Borromean windows of AABC and its parts, in hollow wells

Particles move in the three-dimensional continuum at zero total momentum, with H = Σkᵢpᵢ² + gΣxᵢⱼ v(rᵢⱼ), p = −i∇ and v(r) = −r² exp(−r). Here k = ħ²/2m is 1/3 for A, 1 for B and 1 for C, and x is 0.25 for AA, 1 for AB, 0.7 for AC and 0 for BC. Like particles are bosons. For AAB, AAC, ABC and AABC, numbered as written, bound the critical g above which H has negative spectrum. Which can be bound while none of their parts is?

Bounds are rounded outwards (lower ones down, upper ones up), which can only narrow a proved window. The table's ratios come from the printed bounds, and are also rounded outwards.

Counting nodes at zero energy shows that p² + gv first binds at g₀ ∈ [0.21685, 0.21686]. So a pair binds at g₀(kᵢ + kⱼ)/x, which is in [0.5782, 0.5783] for AA, [0.2891, 0.2892] for AB and [0.4130, 0.4131] for AC.
If the kinetic energy T is at least Σaᵢⱼpᵢⱼ², with each pᵢⱼ conjugate to rᵢⱼ, then H ≥ 0 for g ≤ g₀ min(a/x). The naive shares (kᵢ + kⱼ)/(number of bodies − 1) drop each pair's overall motion, and Hall and Post's (kᵢ + kⱼ)(mᵢ + mⱼ)/Σm do not. Better still, take a simplex with squared edges Dᵢⱼ, put (Dⱼₗ − Dᵢₗ)/2Dᵢⱼ of each spectator's pₗ into pᵢⱼ, match T whenever pᵢ = −pⱼ and the rest vanish, and tune D until a is nearly proportional to x. Shares and their equations are exact rationals, used unrounded, and decimals of a/x are rounded down. In the other direction, a trial state has negative energy above g = ⟨T⟩/⟨−Σxv⟩.

AAB. For AA and AB, the naive a/x = (4/3, 2/3) gives 0.1445, and Hall and Post's (16/7, 16/21) gives 0.1652. Edges D₁₂ = 12 and D₁₃ = 13 give p₁₂ = (p₁ − p₂)/2 and p₁₃ = (p₁ − p₃)/2 + (1/26)p₂. Matching needs
a₁₂ + (72/169) a₁₃ = 2/3
(1/4) a₁₂ + (218/169) a₁₃ = 4/3
so T = (37/150) p₁₂² + (1183/1200) (p₁₃² + p₂₃²). Now a/x ≥ (0.9866, 0.9858), and nothing binds up to 0.2137. A Gaussian with ⟨r²⟩ ≈ (52.5, 56.6) has ⟨T⟩ ≤ 0.08901 and ⟨Σxv⟩ ≤ −0.2862, so its energy is negative from g = 0.3111.

AAC. For AA and AC, the naive a/x = (4/3, 20/21) gives 0.2065, and Hall and Post's (16/7, 1.088) gives 0.2359. Edges D₁₂ = 16 and D₁₃ = 19 give p₁₂ = (p₁ − p₂)/2 and p₁₃ = (p₁ − p₃)/2 + (3/38)p₂. Matching needs
a₁₂ + 0.3546 a₁₃ ≈ 0.6667
(1/4) a₁₂ + 1.3352 a₁₃ ≈ 1.333
so T ≈ 0.3348 p₁₂² + 0.9359 (p₁₃² + p₂₃²). Now a/x ≥ (1.339, 1.337), and nothing binds up to 0.2899. A Gaussian with ⟨r²⟩ ≈ (49.4, 57.6) has ⟨T⟩ ≤ 0.08839 and ⟨Σxv⟩ ≤ −0.2094, so its energy is negative from g = 0.4222.

ABC. For AB and AC, the naive a/x = (2/3, 20/21) gives 0.1445, and Hall and Post's (16/15, 32/21) gives 0.2313. Better, C's motion relative to AB has the kinetic coefficient 5/4, which its own pairs can share, and that holds them unbound up to g₀ × (5/4)/0.7 ≥ 0.3872. So AB's bound, 0.2891, applies to ABC too.

AABC. For AA, AB and AC, the naive a/x = (8/9, 4/9, 0.6349) gives 0.0963, and Hall and Post's (2, 2/3, 20/21) gives 0.1445. Edges D₁₂ = 26, D₁₃ = 29, D₁₄ = 83 and D₃₄ = 94 give p₁₂ = (p₁ − p₂)/2, p₁₃ = (p₁ − p₃)/2 + (3/58)p₂ + (11/58)p₄, p₁₄ = (p₁ − p₄)/2 + (57/166)p₂ + (65/166)p₃ and p₃₄ = (p₃ − p₄)/2 + (27/94)(p₁ + p₂). Matching needs
a₁₂ + 0.4019 a₁₃ + 0.0491 a₁₄ ≈ 0.6667
(1/4) a₁₂ + 1.3044 a₁₃ + 0.0141 a₁₄ + 0.0453 a₃₄ ≈ 1.333
(1/4) a₁₂ + 0.1153 a₁₃ + 1.7113 a₁₄ + 0.6197 a₃₄ ≈ 1.333
0.9512 a₁₃ + 1.5898 a₁₄ + a₃₄ ≈ 2
so T ≈ 0.2444 p₁₂² + 0.9679 (p₁₃² + p₂₃²) + 0.6773 (p₁₄² + p₂₄²) + 0.002503 p₃₄². Now a/x ≥ (0.9776, 0.9679, 0.9675), and nothing binds up to 0.2098. A Gaussian with ⟨r²⟩ ≈ (43.1, 50.1, 85.9, 107) has ⟨T⟩ ≤ 0.1361 and ⟨Σxv⟩ ≤ −0.4383, so its energy is negative from g = 0.3106.

Sums of correlated Gaussians (their number and time in brackets) give upper bounds. A cluster also has negative spectrum once any part of it does, which gives the better upper bound 0.2892 for ABC (from AB) and 0.2524 for AABC (from AAB). The last column is the critical g relative to the g at which one of the cluster's pairs first binds, so it is at most 1.
cluster | critical g ≥ | ≤, small basis | ≤, large basis | ratio
AAB | 0.2137 | 0.2535 (8, 0.1 s) | 0.2524 (32, 1.3 s) | [0.738, 0.874]
AAC | 0.2899 | 0.3464 (8, 0.1 s) | 0.3450 (32, 1.7 s) | [0.701, 0.836]
ABC | 0.2891 | 0.2906 (8, 0.08 s) | 0.2897 (32, 0.6 s) | [0.999, 1.000]
AABC | 0.2098 | 0.2535 (10, 0.3 s) | 0.2525 (48, 6.9 s) | [0.725, 0.874]
AAB is bound with no bound part for 0.2524 < g ≤ 0.2891. AAC is bound with no bound part for 0.3450 < g ≤ 0.4130. ABC has exactly the critical g of AB, and so no window. AABC has negative spectrum before any pair does, but AAB is only excluded up to 0.2137, so which of them binds first is undecided.